The Ne–Ne midpoint density in Ne₂⁺ from energy bounds alone

Ne₂⁺ has a bond of 1.84 Å along z. Ĥ is the Coulomb Hamiltonian of 3 electrons (16 more are frozen) in 32 orbitals: 3σg² 3σu¹ of Hartree–Fock (ROHF) in cc-pVTZ, and the 30 virtual combinations with the largest summed exchange integrals with them. Its rounded integrals define a finite-basis problem, not the continuum one. Energies are in mEh, with totals counted from E(ROHF) = −256.326 Eh. The lowest spin-averaged Fock levels are 3σg −1289, 3σu −999, 4σg 813, 4σu 929, 2πu 2248 and 2πg 2443. Percentages are uncertified weights of vectors in excitations i → a of the ROHF determinant (only the largest are listed).

ψ is the lowest of 1507 ²B₁u states (in D₂h), and A is the Ne–Ne midpoint density, the density of all electrons halfway between those nuclei (in a₀⁻³). Operators are projected on these states. Enclose ⟨A⟩ in ψ from the concavity of the lowest energy of Ĥ + λA, using a sharp floor under the second level and these trial states, found anew at each λ in fixed orbitals: Ritz vectors in the Hartree–Fock determinant's Krylov spaces. Bounds are rounded outwards. Widths are taken from the printed bounds; other table entries, intermediate steps and diagnostics use unrounded values.

As exceptions, the worked example's bounds on ⟨A⟩, its δ, each λ* and ratios quoted in the text come from the printed numbers. The Ritz bound U is rounded up, and Temple's L down.

The ROHF value is 0.0635. A's spectrum lies between A₋ = 0.013 and A₊ = 0.315. With ψ as a trial state, the lowest ²B₁u level of Ĥ + λ(A − 0.064) obeys E₀(λ) ≤ E₀(0) + λ(⟨A⟩ − 0.064). So ⟨A⟩ is enclosed by a Ritz bound U ≥ E₀(0) and Temple's L = E − σ²/(β − E) ≤ E₀(±λ), where E and σ are a trial state's mean energy and spread. β is the second level (at λ = 0, 57% 3σg → 4σg) rounded down, and is proved by an untimed Cholesky factorization after lifting the lowest state. λ is in mEh per a₀⁻³.

Krylov 6 (6 functions) has U = −50.62. At λ = 1000, L = −52.022 − 50.713²/(1491 + 52.022) ≈ −53.69, so ⟨A⟩ ≥ 0.064 + (−53.69 + 50.62)/1000 ≈ 0.0609. At λ = −1000, L = −54.665 − 61.620²/(1470 + 54.665) ≈ −57.16, so ⟨A⟩ ≤ 0.064 + (−50.62 + 57.16)/1000 ≈ 0.0706.
λ | E | σ | β | L | ⟨A⟩
−5000 | −137.55 | 122 | 1339 | −147.68 | ≤ 0.0835
−2000 | −64.78 | 73.5 | 1443 | −68.36 | ≤ 0.0729
−1000 | −54.66 | 61.6 | 1470 | −57.16 | ≤ 0.0706
−500 | −51.92 | 57.0 | 1480 | −54.05 | ≤ 0.0709
−200 | −50.98 | 54.7 | 1484 | −52.93 | ≤ 0.0756
0 | −50.62 | 53.5 | 1487 | −52.49 | –
200 | −50.49 | 52.4 | 1489 | −52.28 | ≥ 0.0557
500 | −50.68 | 51.3 | 1491 | −52.39 | ≥ 0.0604
1000 | −52.02 | 50.7 | 1491 | −53.69 | ≥ 0.0609
2000 | −58.27 | 54.1 | 1481 | −60.17 | ≥ 0.0592
5000 | −101.13 | 84.8 | 1399 | −105.93 | ≥ 0.0529

Summed over excited states, the uncertified curvature −E₀″(0) is χ = 2×0.0433²/1538 (57% 3σg → 4σg) + 2×0.0386²/1695 (42% 3σg → 4σg) + 2×0.0190²/2066 (71% 3σg → 4σg) + 2×0.0333²/4327 (95% 3σg → 5σg) + … ≈ 5.52×10⁻⁶. If the uncertainty δ = U − L(0) = 1.87 and χ stayed constant, ±λ would give a width of 2δ/λ + χλ, which is least, 0.0091, at λ* = √(3.74/(5.52×10⁻⁶)) ≈ 820. Of the actual 0.0097, rounding aside, about 58% comes from curvature, 36% from the errors of L and the rest from the error of U. Upper bounds E cannot replace L: doing so at λ = ±20 would claim [0.065162, 0.065271], and miss the true 0.065326.

For each trial space, trying round λ in a range set by λ*, the excitation gap and A's spread, and with the width in units of 0.00179, the distance from ROHF's 0.06354 to the uncertified true 0.06533:
trial | dimension | ms each | δ | λ* | best λ tried | lower | upper | width
ROHF | 1 | <0.1 | 200 | 8500 | ±5000 | A₋ | 0.14 | 71
Krylov 2 | 2 | 4 | 74 | 5200 | 5000, −2000 | 0.021 | 0.114 | 52
Krylov 4 | 4 | 9 | 18 | 2600 | ±2000 | 0.051 | 0.086 | 20
Krylov 6 | 6 | 13 | 1.9 | 820 | ±1000 | 0.0609 | 0.0706 | 5.4
Krylov 8 | 8 | 18 | 0.26 | 310 | ±200 | 0.0635 | 0.0673 | 2.1
Krylov 12 | 12 | 27 | 0.012 | 66 | ±50 | 0.06495 | 0.06571 | 0.42
Krylov 16 | 16 | 36 | 0.00024 | 9.3 | ±10 | 0.06527 | 0.06538 | 0.061

From Krylov 6 to Krylov 16, δ shrinks 7900-fold and the width 88-fold. The ROHF value, 0.063537, is first excluded by Krylov 12, and Krylov 16 proves that correlation in this space raises ⟨A⟩ by 0.00173 to 0.00185 a₀⁻³. Of the uncertified shift, 0.00179, changes of occupation (chiefly 3σg −0.021, 4σg +0.014 and 4σu +0.002) supply 0.00065. The other 0.00114 is off-diagonal, A_pq times the density matrix, with its largest term from 3σg–4σg (2×0.0451×0.0115 ≈ 0.0010).

Varying Ne–Ne, with new orbitals but λ kept near its best value above, Krylov 16 gives:
Ne–Ne | ROHF value | β − U | δ | λ | lower | upper
1.84 Å | 0.0635 | 1538 | 0.00024 | ±10 | 0.06527 | 0.06538
2.20 Å | 0.0219 | 1324 | 0.00076 | ±20 | 0.02346 | 0.02358
2.50 Å | 0.0096 | 1263 | 0.00096 | ±50 | 0.010556 | 0.010624
2.90 Å | 0.0031 | 1265 | 0.00066 | ±50 | 0.003440 | 0.003471

So ⟨A⟩ falls at each step from 1.84 Å to 2.90 Å.